Bounds on the magnetization curve of the spin-1/2 Heisenberg antiferromagnet on the trellis lattice with centred triangles, J = (1, 1, 3/4, 1, 1/2)

Spins 1/2 sit on the infinite trellis lattice with centred triangles. Its 2D cell has four sites (A1, A2, B1, B2), and A1(1,0) is A1 shifted by (1,0) cells. Each cell's eleven bonds form five symmetry classes:
class 1, J₁ = 1: A1–A1(1,0), A2–A2(1,0) (making chains)
class 2, J₂ = 1: A1–A2, A1–A2(1,0) (making chains)
class 3, J₃ = 3/4: A1–A2(0,1) (making dimers)
class 4, J₄ = 1: A1–B1, A2–B2 (spokes, making dimers)
class 5, J₅ = 1/2: A1–B2, A1–B2(1,0), A2–B1, A2–B1(−1,0) (spokes, making chains)
H = Σ J Sᵢ·Sⱼ − h Σ Sᶻᵢ counts each bond once, with ħ = 1. Bound the ground-state energy per site e at every h ≥ 0, and the field h* at which all spins become polarized.

Decimal bounds and ranges are rounded outwards (lower ends down, upper ends up). Gaps come from the rounded bounds.

Let c₁, c₂, c₃, c₄, c₅ be the mean of ⟨S·S⟩ over each class, and m that of ⟨Sᶻ⟩, which by site letter is m = (1/2)m(A) + (1/2)m(B). Then e = (1/2)c₁ + (1/2)c₂ + (3/16)c₃ + (1/2)c₄ + (1/2)c₅ − hm. A piece with total spin T has Tᶻ ≤ T, so any rising line under its levels, plotted against T, is an operator inequality in Tᶻ. Averaged over the piece's symmetry copies, it holds for these means in any state. S₁, S₂, … are a piece's spins as listed, and a sum of spins shares its letter with its quantum number.

The bond A1–A1(1,0) has levels −3/4, 1/4 at T = 0, 1, so c₁ ≥ max[−3/4, 2m(A) − 3/4].
The bond A1–A2 likewise gives c₂ ≥ max[−3/4, 2m(A) − 3/4].
The bond A1–A2(0,1) likewise gives c₃ ≥ max[−3/4, 2m(A) − 3/4].
The bond A1–B1 likewise gives c₄ ≥ max[−3/4, m(A) + m(B) − 3/4].
The bond A1–B2 likewise gives c₅ ≥ max[−3/4, m(A) + m(B) − 3/4].
(a) On the 5-site piece {A1, A2, B1, B2, A1(−1,0)}, K = S₄+S₅, L = S₃+K and T = S₁+S₂+L give 2(S₁·S₂ + S₁·L + S₂·L) + 3S₄·S₅ = T(T+1) − L(L+1) + (3/2)K(K+1) − 15/4. Its lowest level for each T is −15/4, −3/4, 17/4 at T = 1/2, 3/2, 5/2, and Tᶻ averages to 3m(A) + 2m(B). So
  2c₁ + 4c₂ + 4c₄ + 7c₅ ≥ max[−15/4, 9m(A) + 6m(B) − 21/4, 15m(A) + 10m(B) − 33/4].
(b) On the 5-site piece {A1, A1(1,0), A2(0,1), A2, A1(−1,0)}, K = S₄+S₅, L = S₂+S₃+K and T = S₁+L give 2S₁·L + S₄·S₅ = T(T+1) − L(L+1) + (1/2)K(K+1) − 3/2. Its lowest level for each T is −11/4, −11/4, 9/4 at T = 1/2, 3/2, 5/2, and Tᶻ averages to 5m(A). So
  4c₁ + 3c₂ + 2c₃ ≥ max[−11/4, 25m(A) − 41/4].

Minimizing e under these, with c₁ ≤ 1/4, c₂ ≤ 1/4, c₃ ≤ 1/4, c₄ ≤ 1/4, c₅ ≤ 1/4, |m(A)| ≤ 1/2 and |m(B)| ≤ 1/2, gives a broken line:
h | optimal c₁, c₂, c₃, c₄, c₅ | optimal m(A), m(B) | e ≥
0 to 3/7 | −1/2, 1/4, −3/4, −3/4, −3/28 | 0, 0 | −311/448
3/7 to 12/7 | −1/2, 1/4, −3/4, −5/12, −25/84 | −1/6, 1/2 | −279/448 − (1/6)h
12/7 to 7/4 | −1/2, 1/4, −3/4, −1/4, −5/28 | 0, 1/2 | −215/448 − (1/4)h
7/4 to 61/28 | −7/12, 1/4, −7/12, −1/6, −2/21 | 1/12, 1/2 | −547/1344 − (7/24)h
61/28 to 85/28 | −5/12, −1/12, −5/12, −1/12, 3/28 | 1/6, 1/2 | −425/1344 − (1/3)h
85/28 to 11/2 | −91/276, −71/276, −91/276, −11/276, 1/4 | 29/138, 1/2 | −1105/4416 − (49/138)h
above 11/2 | 1/4, 1/4, 1/4, 1/4, 1/4 | 1/2, 1/2 | 35/64 − (1/2)h
As e is concave in h, and its slope is at least −1/2, only the corners need proof, each by a positive combination of the inequalities. For example:
  h = 0: e = (3/56)(−c₂) + (1/112)c₃ + (3/14)c₄ + (1/14)(2c₁ + 4c₂ + 4c₄ + 7c₅) + (5/56)(4c₁ + 3c₂ + 2c₃) ≥ −3/224 − 3/448 − 9/56 − 15/56 − 55/224 = −311/448
  h = 7/4: e = (13/56)(−m(B)) + (3/56)(−c₂) + (1/112)(c₃ − 2m(A)) + (3/14)(c₄ − m(A) − m(B)) + (1/14)(2c₁ + 4c₂ + 4c₄ + 7c₅ − 9m(A) − 6m(B)) + (5/56)(4c₁ + 3c₂ + 2c₃) ≥ −13/112 − 3/224 − 3/448 − 9/56 − 3/8 − 55/224 = −411/448
  h = 11/2: e = (3/2)(−m(B)) + (1/4)(c₁ − 2m(A)) + (3/16)(c₃ − 2m(A)) + (3/8)(−c₅) + (1/8)(2c₁ + 4c₂ + 4c₄ + 7c₅ − 15m(A) − 10m(B)) ≥ −3/4 − 3/16 − 9/64 − 3/32 − 33/32 = −141/64

Trial states give upper bounds. In the cone state the spins have azimuth 0° at A1, 180° at A2, 180° at B1, 0° at B2, advancing by 180° and 0° per cell along the axes, and one polar angle θ. So e ≤ −(19/64) sin²θ + (35/64) cos²θ − (1/2)h cos θ, which is least at cos θ = (8/27)h, up to 1.
State 1 has each class-4 bond at its lowest level with T = Tᶻ = 0: c₁ = 0, c₂ = 0, c₃ = 0, c₄ = −3/4, c₅ = 0 and m = 0, so e ≤ −3/8.
State 2 has each class-3 bond at its lowest level with T = Tᶻ = 0, and the other spins up: c₁ = 0, c₂ = 0, c₃ = −3/4, c₄ = 0, c₅ = 0 and m = 1/4, so e ≤ −9/64 − (1/4)h.
State 3 has all spins up: c₁ = 1/4, c₂ = 1/4, c₃ = 1/4, c₄ = 1/4, c₅ = 1/4 and m = 1/2, so e ≤ 35/64 − (1/2)h.

The pieces are added one at a time below. Gaps are relative to 0.375, the size of the trial energy at h = 0. The last column is what the inequalities allow once e is at most the trial energy, before that is rounded.
h | e ≥ from bonds | with (a) | with (b) | e ≤ | gap | m over its saturated value
0 | −1.641 | −0.891 | −0.695 | −0.375 (state 1) | 85% | ≤ 0.62
1 | −1.641 | −1.058 | −0.790 | −0.390 (state 2) | 107% | ≤ 0.81
2 | −1.641 | −1.224 | −0.991 | −0.640 (state 2) | 94% | ≤ 0.90
3 | −1.891 | −1.454 | −1.317 | −0.963 (cone) | 94% | 0.20 to 1.00
4 | −2.141 | −1.704 | −1.671 | −1.453 (state 3) | 58% | 0.47 to 1.00
5 | −2.391 | −2.037 | −2.026 | −1.953 (state 3) | 19% | 0.64 to 1.00

Above h = 11/2 the lower bound equals the polarized state's energy, so h* ≤ 11/2. The cone is lower than that state up to h = 27/8. Small tilts εu, with u = 7, −7, −1, 1 on A1, A2, B1, B2 and reversed with each step along the first axis, do better. As Σ(uᵢ − uⱼ)² is 392, 196, 196, 128 and 200 by class, they change a cell's energy by ε²/2 times hΣSᵢuᵢ² − ΣJSᵢSⱼ(uᵢ − uⱼ)² = 50h − 963/4, which is negative for h < 963/200. So 4.815 ≤ h* ≤ 5.500.